A one-dimensional complex ABC with contact forces

The real line holds one particle A of mass 5 and charge −1, one particle B of mass 1 and charge 1 and one particle C of mass 1 and charge 6. H = Σpᵢ²/2mᵢ + Σgᵢⱼδ(xᵢ − xⱼ) over three pairs (ħ = 1), with the charges' products g(AB) = −1, g(AC) = −6 and g(BC) = 6. Is ABC stable, and where is the bottom E of its spectrum?

Decimal bounds are rounded outwards (lower ones down, upper ones up). Percentages come from the printed bounds.

A pair of reduced mass μ has the cusp exp(−κ|x|), with κ = −μg: κ(AB) = 1 × 5/6 = 5/6, κ(AC) = 6 × 5/6 = 5 and κ(BC) = −6 × 1/2 = −3. So AB is bound at −½ × 5/6 × 1 = −5/12 and AC is bound at −½ × 5 × 6 = −15.

Hall–Post: the internal kinetic energy is the sum of the pairs' relative ones with weights (mᵢ + mⱼ)/7, and each weight divides that pair's energy. Dropping the BC repulsion leaves E ≥ −(5/12)/(6/7) − 15/(6/7) = −1295/72 ≥ −17.98612.

Barta: E is at least the least Hψ/ψ of any positive ψ. The product ψ of the three cusps cancels every δ, and decays in each gap at the rate a = Σκ of the pairs spanning it. With vᵢ = −∂ᵢ ln ψ/mᵢ, the three orderings up to reflection have
ordering | a | v | Hψ/ψ = −Σ½mv²
ABC | 35/6, 2 | −7/6, 23/6, 2 | −245/72 − 529/72 − 2 = −51/4
ACB | 35/6, −13/6 | −7/6, 8, −13/6 | −245/72 − 32 − 169/72 = −151/4
BAC | −13/6, 2 | 13/6, −5/6, 2 | −169/72 − 125/72 − 2 = −73/12
The least value, in ACB, proves E ≥ −151/4 = −37.75000. The rate between B and AC is −13/6, so ψ is not normalizable and is no trial state.

The v need not be a gradient. Squaring ∂ᵢ + mᵢvᵢ proves E ≥ −max Σ½mv² whenever the separation speeds of two neighbours, before and after their exchange, add up to at least −2g: 2 for AB, 12 for AC and −12 for BC. The optimum rounds to this, with v reversed and negated in mirror images.
ordering | v | Σ½mv²
ABC | −0.79, 3.3, 0.68 | 7.23645
ACB | −1, 5, 0 | 15
BAC | 0, −1, 5 | 15
In ACB, for instance, AC has 6 + 6 = 12 with CAB and CB has −5 − 2.62 = −7.62 with ABC. Hence E ≥ −15.

For an upper bound, let the rate in a gap depend freely on the two groups that it separates: a = 5 for A–BC, 0.01 for B–AC and 5 for C–AB.
ordering | probability | v | Σ½mv² | contacts Σga
ABC | 0.0010 | −1, 0, 5 | 15.00 | −5 + 30 = 25
ACB | 0.4995 | −1, 4.99, 0.01 | 14.95 | −30 + 0.06 = −29.94
BAC | 0.4995 | −0.01, −0.998, 5 | 14.99 | −0.01 − 30 = −30.01
The unrounded entries give E ≤ −14.94997, and sums of 3, 8 and 24 such functions give −14.99961, −14.99967 and −14.99985 (0.38 s).

Against E ≤ −15, the energy of separated fragments, relative gaps are 20% for Hall–Post, 152% for Barta and 0% for the unrounded v, whose bound is −15 (5 ms). Dropping the BC repulsion lowers that to −15.429.

Thresholds are −15 for B + AC, −5/12 for C + AB and 0 for A + BC. The lower bound equals a threshold, so E = −15 exactly and nothing is bound below it.